A particle in a polyiamond of 45 triangles

·· ·· ▲A ▼B ▲C ▼D ▲E ▼F ▲G ·· ··
·· ▲H ▼I ▲J ▼K ▲L ▼M ▲N ▼O ▲P ··
▲Q ▼R ▲S ▼T ▲U ▼V ▲W ▼X ▲Y ▼Z ▲a
▼b ▲c ▼d ▲e ▼f ▲g ▼h ▲i ▼j ▲k ▼l
·· ▼m ▲n ▼o ▲p ▼q ▲r ▼s ·· ·· ··

These equilateral triangles of side 1 are joined along their common edges. Bound the lowest eigenvalue λ₁ of the continuum −∇² with hard walls. How much must be known about the higher levels?

Bounds are rounded outwards (lower ones down, upper ones up), and the tabulated levels μ are rounded down and Ritz values up. Gaps come from the printed bounds.

The area is 45√3/4, so Faber–Krahn gives λ₁ ≥ 0.9324. Along the three lattice directions, chord lengths ℓ are at most (6, 5, 5) in T, U, V, W, f, g and h; (5, 5, 5) in J, K and L; (6, 5, 4) in S, X, d, e and i. Each chord costs at least π²/ℓ², |∇ψ|² is 2/3 of the three squared derivatives' sum, and no triangle, listed or not, has a smaller Σ1/ℓ² than the first, so λ₁ ≥ (2π²/3)(1/36 + 1/25 + 1/25) ≥ 0.7091.

Crouzeix–Raviart functions are linear on each triangle and match only at edge midpoints. Their lowest level μ obeys μu = 16u − 4s, where s sums u over the other edges of an edge's two triangles. By Collatz–Wielandt, the largest s/u for any positive u on the 59 inner edges bounds μ from below:

edge | u | s | s/u ≤
AB | 14 | 25 + 25 = 50 | 3.572
AI | 25 | 14 + 28 + 52 = 94 | 3.760
BC | 25 | 14 + 28 + 52 = 94 | 3.760
CD | 28 | 25 + 52 + 28 = 105 | 3.750
CK | 52 | 25 + 28 + 67 + 75 = 195 | 3.750
DE | 28 | 28 + 25 + 52 = 105 | 3.750
EF | 25 | 28 + 52 + 13 = 93 | 3.720
EM | 52 | 28 + 25 + 75 + 65 = 193 | 3.712
FG | 13 | 25 + 24 = 49 | 3.770
GO | 24 | 13 + 49 + 26 = 88 | 3.667
HI | 28 | 25 + 26 + 52 = 103 | 3.679
HR | 26 | 28 + 23 + 47 = 98 | 3.770
IJ | 52 | 25 + 28 + 67 + 73 = 193 | 3.712
JK | 67 | 52 + 52 + 73 + 75 = 252 | 3.762
JT | 73 | 52 + 67 + 70 + 86 = 275 | 3.768
KL | 75 | 52 + 67 + 75 + 89 = 283 | 3.774
LM | 75 | 52 + 75 + 89 + 65 = 281 | 3.747
LV | 89 | 75 + 75 + 94 + 92 = 336 | 3.776
MN | 65 | 52 + 75 + 49 + 69 = 245 | 3.770
NO | 49 | 24 + 65 + 69 + 26 = 184 | 3.756
NX | 69 | 65 + 49 + 82 + 64 = 260 | 3.769
OP | 26 | 24 + 49 + 24 = 97 | 3.731
PZ | 24 | 26 + 42 + 20 = 88 | 3.667
QR | 23 | 26 + 12 + 47 = 85 | 3.696
Qb | 12 | 23 + 20 = 43 | 3.584
RS | 47 | 26 + 23 + 70 + 58 = 177 | 3.766
ST | 70 | 73 + 47 + 58 + 86 = 264 | 3.772
Sd | 58 | 47 + 70 + 42 + 59 = 218 | 3.759
TU | 86 | 73 + 70 + 94 + 87 = 324 | 3.768
UV | 94 | 89 + 86 + 87 + 92 = 354 | 3.766
Uf | 87 | 86 + 94 + 72 + 76 = 328 | 3.771
VW | 92 | 89 + 94 + 82 + 82 = 347 | 3.772
WX | 82 | 69 + 92 + 82 + 64 = 307 | 3.744
Wh | 82 | 92 + 82 + 73 + 62 = 309 | 3.769
XY | 64 | 69 + 82 + 42 + 48 = 241 | 3.766
YZ | 42 | 24 + 64 + 48 + 20 = 156 | 3.715
Yj | 48 | 64 + 42 + 46 + 28 = 180 | 3.750
Za | 20 | 24 + 42 + 8 = 74 | 3.700
al | 8 | 20 + 10 = 30 | 3.750
bc | 20 | 12 + 42 + 20 = 74 | 3.700
cd | 42 | 58 + 20 + 20 + 59 = 157 | 3.739
cm | 20 | 20 + 42 + 12 = 74 | 3.700
de | 59 | 58 + 42 + 72 + 49 = 221 | 3.746
ef | 72 | 87 + 59 + 49 + 76 = 271 | 3.764
eo | 49 | 59 + 72 + 24 + 28 = 183 | 3.735
fg | 76 | 87 + 72 + 73 + 55 = 287 | 3.777
gh | 73 | 82 + 76 + 55 + 62 = 275 | 3.768
gq | 55 | 76 + 73 + 30 + 27 = 206 | 3.746
hi | 62 | 82 + 73 + 46 + 33 = 234 | 3.775
ij | 46 | 48 + 62 + 33 + 28 = 171 | 3.718
is | 33 | 62 + 46 + 16 = 124 | 3.758
jk | 28 | 48 + 46 + 10 = 104 | 3.715
kl | 10 | 8 + 28 = 36 | 3.600
mn | 12 | 20 + 24 = 44 | 3.667
no | 24 | 49 + 12 + 28 = 89 | 3.709
op | 28 | 49 + 24 + 30 = 103 | 3.679
pq | 30 | 55 + 28 + 27 = 110 | 3.667
qr | 27 | 55 + 30 + 16 = 101 | 3.741
rs | 16 | 33 + 27 = 60 | 3.750

So μ ≥ 16 − 4×287/76 = 17/19, from fg. Liu's bound 1/λ₁ ≤ 1/μ + (0.1893h)² allows for what such functions miss on triangles of side h. With h = 1 it gives λ₁ ≥ 0.8669. From above, take a continuous piecewise linear ψ with these values on the lattice with h = 1/2, where dots lie on the wall:

             ·   ·   ·   ·   ·   ·   ·
           ·   3   5   6   6   5   3   ·
         ·   5   9  11  12  11   8   5   ·
       ·   6  11  14  16  16  14  10   5   ·
     ·   6  11  16  18  19  17  14  10   5   ·
   ·   5  10  15  18  20  19  17  13   8   3   ·
 ·   3   8  12  16  19  19  17  13   9   5   2   ·
   ·   4   9  12  15  16  15  12   8   4   2   ·
     ·   4   8  10  11  11  10   6   ·   ·   ·
       ·   3   5   6   6   5   4   ·
         ·   ·   ·   ·   ·   ·   ·

With Σψ² = 9224 and Σψψ′ = 25950 over neighbouring pairs, λ₁ ≤ 32(27672 − 25950)/(27672 + 25950) ≤ 1.028. On finer meshes, the same two methods give:

h | edges | μ | lower | upper | gap/upper | time
1/2 | 253 | 0.9898 | 0.981 | 1.018 | 3.6% | 10 ms
1/4 | 1046 | 0.9957 | 0.993 | 1.004 | 1.1% | 30 ms
1/8 | 4252 | 0.997558 | 0.9970 | 0.9999 | 0.29% | 90 ms
1/16 | 17144 | 0.99813 | 0.99799 | 0.99883 | 0.084% | 1.1 s (also bounding λ₂ to λ₅)

The finest mesh also proves λ₂ ≥ ρ = 2.25. For a normalized trial state u of energy Λ < ρ and a field σ with div σ = −Λu, let η² = ∫|σ − ∇u|². Lehmann–Goerisch gives 1/λ₁ ≤ 1/Λ + ρη²/(Λ²(ρ − Λ)).

degree | triangles | η² | lower | upper Λ | gap/upper | time
2 | 180 | 0.00093 | 0.9974 | 0.99914 | 0.17% | 20 ms
4 | 180 | 0.000142 | 0.99823 | 0.998492 | 0.026% | 30 ms
2 | 224, graded | 0.00021 | 0.99822 | 0.99860 | 0.038% | 20 ms
4 | 268, graded | 8.1×10⁻⁷ | 0.9983981 | 0.99839963 | 0.00015% | 40 ms

Keep degree 4 without grading, whose lowest Ritz values are 0.99850, 2.254, 2.775 and 4.020. With n states, ρ must bound level n + 1 and exceed the n-th of these.

n | source of ρ | ρ | λ₁ ≥ | gap/0.99850
1 | two equal discs (Krahn–Szegő) | 1.86 | 0.99818 | 0.032%
1 | h = 1/2 | 2.17 | 0.99822 | 0.028%
1 | h = 1/4 | 2.23 | 0.99823 | 0.027%
1 | h = 1/16 | 2.25 | 0.99823 | 0.027%
2 | h = 1/16 | 2.77 | 0.99826 | 0.024%
4 | h = 1/16 | 4.47 | 0.99830 | 0.020%